Certified bond orders and charges of the dication of fulvalene in the Pariser–Parr–Pople model

The neutral parent is C₁₀H₈, with the SMILES C1=CC(=C2C=CC=C2)C=C1. Its 10 carbons, numbered in that order, have one π orbital each, and the 11 bonds are 1–2–…–8, 9–10, 1–10, 3–9 and 4–8. The Hamiltonian is H = −Σ tᵢⱼhᵢⱼ + U Σ nᵢ↑nᵢ↓ + Σ Vᵢⱼ(nᵢ − 1)(nⱼ − 1), where hᵢⱼ = Σσ (c†ᵢσ cⱼσ + h.c.) hops along a bond. The hopping tᵢⱼ is 2.6 eV on 1–2, 3–4, 5–6, 7–8 and 9–10, and 2.2 eV on the other bonds, with U = 11.26 eV. The geometry is idealized as flat, with bonds of 1.4 Å, regular rings and radial bonds from the rings; 2–3–4–5 is trans. The last sum has each pair of atoms once. At r Å apart, Vᵢⱼ is Ohno's form U/√(1 + (Ur/14.4)²) rounded to 0.01 eV, which at the shortest distances gives 7.59 eV at 1.40 Å, 5.54 eV at 2.265 Å and 5.14 eV at 2.49 Å.

Consider the lowest state of this finite lattice model with eight π electrons and total spin S = Sᶻ = 0, or the equal mixture if there are several. We bound its expectation values of 11 local operators X, such as h₃₄, n₃, n₂↑n₂↓ and S₃·S₄. A bond's order is ⟨hᵢⱼ⟩/2.

Bounds are rounded outwards (lower ones down, upper ones up, after a tiny safety margin that can shift even round values). Ratios and percentages come from the printed numbers.

The Hückel levels are −5.459, −4.422, −2.359, −1.723 (twice), −0.169, 3.018, 3.923 (twice) and 4.990 eV, so eight free electrons leave an open shell, with two in the two orbitals at −1.723 eV. A Lanczos vector of spin 0 over 44,100 determinants shows that the lowest singlet has ⟨H⟩ ≤ −19.7606 eV, against −18.7839 eV for the best determinant found, a correlation energy of 0.9767 eV. So that singlet's ⟨X⟩ lies between the least and greatest values over all moments that obey its ceiling on ⟨H⟩, make ⟨A†B⟩ a positive semidefinite matrix, and have ⟨A†Z⟩ = 0 for Z = Σnᵢ − 8 and the total Sᶻ and S⁺. They are also invariant under spin rotations and the four permutations of the atoms that preserve H. A and B run over 1, cᵢσ, nᵢ, nᵢ↑nᵢ↓, cᵢ↑cᵢ↓ and the spins Sᵢ and the families below, together with adjoints, spin-rotated images and i ↔ j.

level | added | moments | ⟨H⟩ ≥ | room under the ceiling | room/correlation energy | seconds for all X
1 | nᵢ↓cᵢ↑ on the 10 atoms | 142 | −24.5491 | 4.7885 | 490% | 2.6
2 | c†c and cc on all 45 pairs (the D, Q and G conditions); Sᶻᵢcⱼ↑ + S⁻ᵢcⱼ↓ on the 11 bonds | 966 | −20.2417 | 0.4811 | 49% | 140
3 | nᵢcⱼ↑ on the 11 bonds; c†ⱼ↓cᵢ↑cᵢ↓ on the 11 bonds; Sᶻᵢcₖ↑ + S⁻ᵢcₖ↓ on the 14 pairs i, k two bonds apart | 1860 | −20.0918 | 0.3312 | 34% | 370
4 | stationarity conditions, ⟨[H, A†B]⟩ = 0, true of any eigenstate, for A and B of the form cᵢ↑ or nᵢ↓cᵢ↑ | 1891 | −20.0917 | 0.3311 | 34% | 380

Each end of each interval on ⟨X⟩ has its own verified certificate.

X | level 1 | level 2 | level 3 | level 4 | symmetry-averaged trial state
h₁₂ | [0.23, 1.79] | [0.93, 1.36] | [0.994, 1.331] | [1.037, 1.295] | 1.204
h₁,₁₀ | [−0.79, 1.91] | [0.51, 1.30] | [0.627, 1.238] | [0.689, 1.130] | 1.014
h₂₃ | [−0.13, 1.40] | [0.43, 1.01] | [0.486, 0.950] | [0.583, 0.881] | 0.684
h₃₄ | [−0.81, 2.01] | [0.74, 1.76] | [0.912, 1.703] | [0.996, 1.608] | 1.427
h₃₄ − h₂₃ | [−1.84, 2.11] | [−0.19, 1.30] | [0.008, 1.195] | [0.149, 1.002] | 0.743
n₁ | [0.36, 1.13] | [0.64, 0.89] | [0.660, 0.862] | [0.716, 0.800] | 0.763
n₃ | [0.28, 1.53] | [0.74, 1.10] | [0.790, 1.066] | [0.840, 1.003] | 0.948
n₂↑n₂↓ | [−0.01, 0.44] | [0.017, 0.135] | [0.029, 0.125] | [0.038, 0.114] | 0.071
n₃↑n₃↓ | [−0.01, 0.64] | [0.05, 0.29] | [0.079, 0.262] | [0.095, 0.245] | 0.167
S₂·S₃ | [−0.68, 0.68] | [−0.22, 0.04] | [−0.192, 0.015] | [−0.189, 0.009] | −0.066
S₃·S₄ | [−0.74, 0.74] | [−0.48, −0.06] | [−0.441, −0.109] | [−0.406, −0.121] | −0.301

Level 2 proves that atom 1 has a positive π charge. Level 3 proves that bond 3–4 has a higher order than 2–3. No level proves that atom 3 has a positive π charge, as in the trial state. Subtracting level 4's intervals of h₃₄ and h₂₃ would give [0.115, 1.025], 1.07 times as wide as bounding the difference itself. Stationarity narrows the intervals by 4% for S₂·S₃ up to 58% for n₁.

A worse trial state raises the ceiling. At level 3 the interval for h₂₃ then grows like this:

ceiling raised by | room | interval | width/√room
0 | 0.3312 | [0.486, 0.950] | 0.81
0.3 | 0.6312 | [0.398, 1.035] | 0.80
1 | 1.3312 | [0.254, 1.163] | 0.79
5 | 5.3312 | [−0.214, 1.405] | 0.70

From the first row to the third, the width goes as the room to the power 0.48, near the ½ expected if the least energy at fixed ⟨X⟩ is quadratic in ⟨X⟩.